A sum of squares for free fermions on a graph of five sites and six bonds

The c are fermion operators, and n = c†c. There are N particles. Enclose the lowest eigenvalue E₀ of
  (a) H = −n₂ + (2c†₁c₂ + 2c†₁c₃ + 2c†₂c₃ + 2c†₂c₄ + 2c†₃c₄ + 2c†₃c₅ + h.c.); N = 2
  (b) H = 2n₃ − n₅ − (c†₁c₂ − c†₁c₃ + 2c†₂c₃ + c†₂c₄ − c†₃c₄ + 2c†₃c₅ + h.c.); N = 2

Bounds are rounded outwards (lower ones down, upper ones up). Unless stated otherwise, percentages come from the rounded numbers as printed.

(a) The aim is to write the energy as a constant plus squares A†A, whose means cannot be negative. H is unchanged by complex conjugation and the site permutation (1 4). Average the ground state over the group that these generate, and write ≃ between operators that then have equal means. Then H ≃ −n₂ + 8c†₁c₂ + 8c†₁c₃ + 4c†₂c₃ + 4c†₃c₅. Take
  A₁ = 12c₂ + 9c₃ + 21c₄ − 4c₅
    A₁†A₁ = 144n₂ + 81n₃ + 441n₄ + 16n₅ + (108c†₂c₃ + 252c†₂c₄ − 48c†₂c₅ + 189c†₃c₄ − 36c†₃c₅ − 84c†₄c₅ + h.c.) ≃ 441n₁ + 144n₂ + 81n₃ + 16n₅ + 504c†₁c₂ + 378c†₁c₃ − 168c†₁c₅ + 216c†₂c₃ − 96c†₂c₅ − 72c†₃c₅
  A₂ = 2c₁ + 2c₂ + 7c₃ + 2c₄ + 8c₅
    A₂†A₂ = 4n₁ + 4n₂ + 49n₃ + 4n₄ + 64n₅ + (4c†₁c₂ + 14c†₁c₃ + 4c†₁c₄ + 16c†₁c₅ + 14c†₂c₃ + 4c†₂c₄ + 16c†₂c₅ + 14c†₃c₄ + 56c†₃c₅ + 16c†₄c₅ + h.c.) ≃ 8n₁ + 4n₂ + 49n₃ + 64n₅ + 16c†₁c₂ + 56c†₁c₃ + 8c†₁c₄ + 64c†₁c₅ + 28c†₂c₃ + 32c†₂c₅ + 112c†₃c₅
  A₃ = 3c†₁ − 2c†₂ − 2c†₃ + 3c†₄ + 2c†₅
    A₃†A₃ = 30 − 9n₁ − 4n₂ − 4n₃ − 9n₄ − 4n₅ + (6c†₁c₂ + 6c†₁c₃ − 9c†₁c₄ − 6c†₁c₅ − 4c†₂c₃ + 6c†₂c₄ + 4c†₂c₅ + 6c†₃c₄ + 4c†₃c₅ − 6c†₄c₅ + h.c.) ≃ 30 − 18n₁ − 4n₂ − 4n₃ − 4n₅ + 24c†₁c₂ + 24c†₁c₃ − 18c†₁c₄ − 24c†₁c₅ − 8c†₂c₃ + 8c†₂c₅ + 8c†₃c₅
  (Σn − 2) ≃ −2 + 2n₁ + n₂ + n₃ + n₅, whose mean is 0
Let W = A₁†A₁ + 3A₂†A₂ + A₃†A₃ − 224(Σn − 2), and compare it with the energy term by term:
operator | coefficient in W | in 72H
c†₁c₂ | 504 + 3·16 + 24 = 576 | 576
c†₁c₃ | 378 + 3·56 + 24 = 570 | 576
c†₂c₃ | 216 + 3·28 − 8 = 292 | 288
c†₃c₅ | −72 + 3·112 + 8 = 272 | 288
n₂ | 144 + 3·4 − 4 − 224 = −72 | −72
c†₂c₅ | −96 + 3·32 + 8 = 8 | 0
n₃ | 81 + 3·49 − 4 − 224 = 0 | 0
n₁ | 441 + 3·8 − 18 − 224·2 = −1 | 0
c†₁c₅ | −168 + 3·64 − 24 = 0 | 0
n₅ | 16 + 3·64 − 4 − 224 = −20 | 0
c†₁c₄ | 3·8 − 18 = 6 | 0
1 | 30 − 224·(−2) = 478 | 0
So 72H ≃ W − 478 + n₁ + 20n₅ + 6c†₁c₃ − 6c†₁c₄ − 4c†₂c₃ − 8c†₂c₅ + 16c†₃c₅. As ⟨W⟩ ≥ 0 and products of n's have means in [0, 1] and the other terms in [−½, ½], E₀ ≥ (−478 − 3 − 3 − 2 − 4 − 8)/72 = −83/12 ≥ −6.9167.

For an upper bound, take the state (unnormalized; a ket lists its sites' occupations, and its own creation operators stand in the order of those sites):
  3|11000⟩ − 3|10100⟩ + 2|10001⟩ + 5|01100⟩ − 3|01010⟩ − 3|01001⟩ + 3|00110⟩ + 2|00011⟩ on sites 1, 2, 3, 4 and 5, with ⟨c†₁c₂⟩ = ⟨c†₂c₄⟩ = −7/26, ⟨c†₁c₃⟩ = ⟨c†₃c₄⟩ = −5/26, ⟨c†₂c₃⟩ = −3/13, ⟨c†₃c₅⟩ = −9/26, ⟨n₂⟩ = 2/3
This gives 8·(−7/26) + 8·(−5/26) + 4·(−3/13) + 4·(−9/26) = −6 from the hopping and −2/3 from the site terms. So ⟨H⟩ = −20/3 ≤ −6.6666.

Hence −6.9167 ≤ E₀ ≤ −6.6666, a gap of 4.2% of the energy that the trial state gains by hopping (6). Numerically (uncertified) E₀ ≈ −6.6847, so the lower bound has 93% of the slack. Of the unrounded lower bound's slack in the ground state, in shares rounded to add up, the squares in turn hold under 1%, under 1%, 5%, and the leftover terms 95%.

(b) Average as before. Then H ≃ 2n₃ − n₅ − 4c†₁c₂ + 4c†₁c₃ − 4c†₂c₃ − 4c†₃c₅. Take
  A₁ = c₂ − 7c₃ + 5c₅
    A₁†A₁ = n₂ + 49n₃ + 25n₅ − (7c†₂c₃ − 5c†₂c₅ + 35c†₃c₅ + h.c.) ≃ n₂ + 49n₃ + 25n₅ − 14c†₂c₃ + 10c†₂c₅ − 70c†₃c₅
  A₂ = 4c₁ − 3c₂ + 3c₃
    A₂†A₂ = 16n₁ + 9n₂ + 9n₃ − (12c†₁c₂ − 12c†₁c₃ + 9c†₂c₃ + h.c.) ≃ 16n₁ + 9n₂ + 9n₃ − 24c†₁c₂ + 24c†₁c₃ − 18c†₂c₃
  A₃ = 3c†₂ + 5c†₃ + 8c†₅
    A₃†A₃ = 98 − 9n₂ − 25n₃ − 64n₅ − (15c†₂c₃ + 24c†₂c₅ + 40c†₃c₅ + h.c.) ≃ 98 − 9n₂ − 25n₃ − 64n₅ − 30c†₂c₃ − 48c†₂c₅ − 80c†₃c₅
  (Σn − 2) ≃ −2 + 2n₁ + n₂ + n₃ + n₅, whose mean is 0
Let W = 4A₁†A₁ + 15A₂†A₂ + A₃†A₃ − 126(Σn − 2):
operator | in W | in 90H
c†₁c₂ | 15·(−24) = −360 | −360
c†₁c₃ | 15·24 = 360 | 360
c†₂c₃ | 4·(−14) + 15·(−18) − 30 = −356 | −360
c†₃c₅ | 4·(−70) − 80 = −360 | −360
n₃ | 4·49 + 15·9 − 25 − 126 = 180 | 180
n₅ | 4·25 − 64 − 126 = −90 | −90
n₂ | 4 + 15·9 − 9 − 126 = 4 | 0
c†₂c₅ | 4·10 − 48 = −8 | 0
n₁ | 15·16 − 126·2 = −12 | 0
1 | 98 − 126·(−2) = 350 | 0
So 90H ≃ W − 350 + 12n₁ − 4n₂ − 4c†₂c₃ + 8c†₂c₅. Thus E₀ ≥ (−350 − 4 − 2 − 4)/90 = −4.

For an upper bound, take the state:
  2|11000⟩ + 2|10100⟩ + 3|10001⟩ + 3|01100⟩ − 2|01010⟩ + 5|01001⟩ − 2|00110⟩ + |00101⟩ + 3|00011⟩ on sites 1, 2, 3, 4 and 5, with ⟨c†₁c₂⟩ = ⟨c†₂c₄⟩ = 7/23, ⟨c†₁c₃⟩ = ⟨c†₃c₄⟩ = −1/23, ⟨c†₂c₃⟩ = 13/69, ⟨c†₃c₅⟩ = 9/23, ⟨n₃⟩ = 6/23, ⟨n₅⟩ = 44/69
This gives −4·(7/23) + 4·(−1/23) − 4·(13/69) − 4·(9/23) = −256/69 from the hopping and 2·(6/23) − 44/69 = −8/69 from the site terms. So ⟨H⟩ = −88/23 ≤ −3.8260.

Hence −4 ≤ E₀ ≤ −3.8260, a gap of 4.7% of the energy that the trial state gains by hopping (3.710). Numerically E₀ ≈ −3.8397, so the lower bound has 92% of the slack. The squares hold 4%, 5%, 14%, and the leftover terms 77%.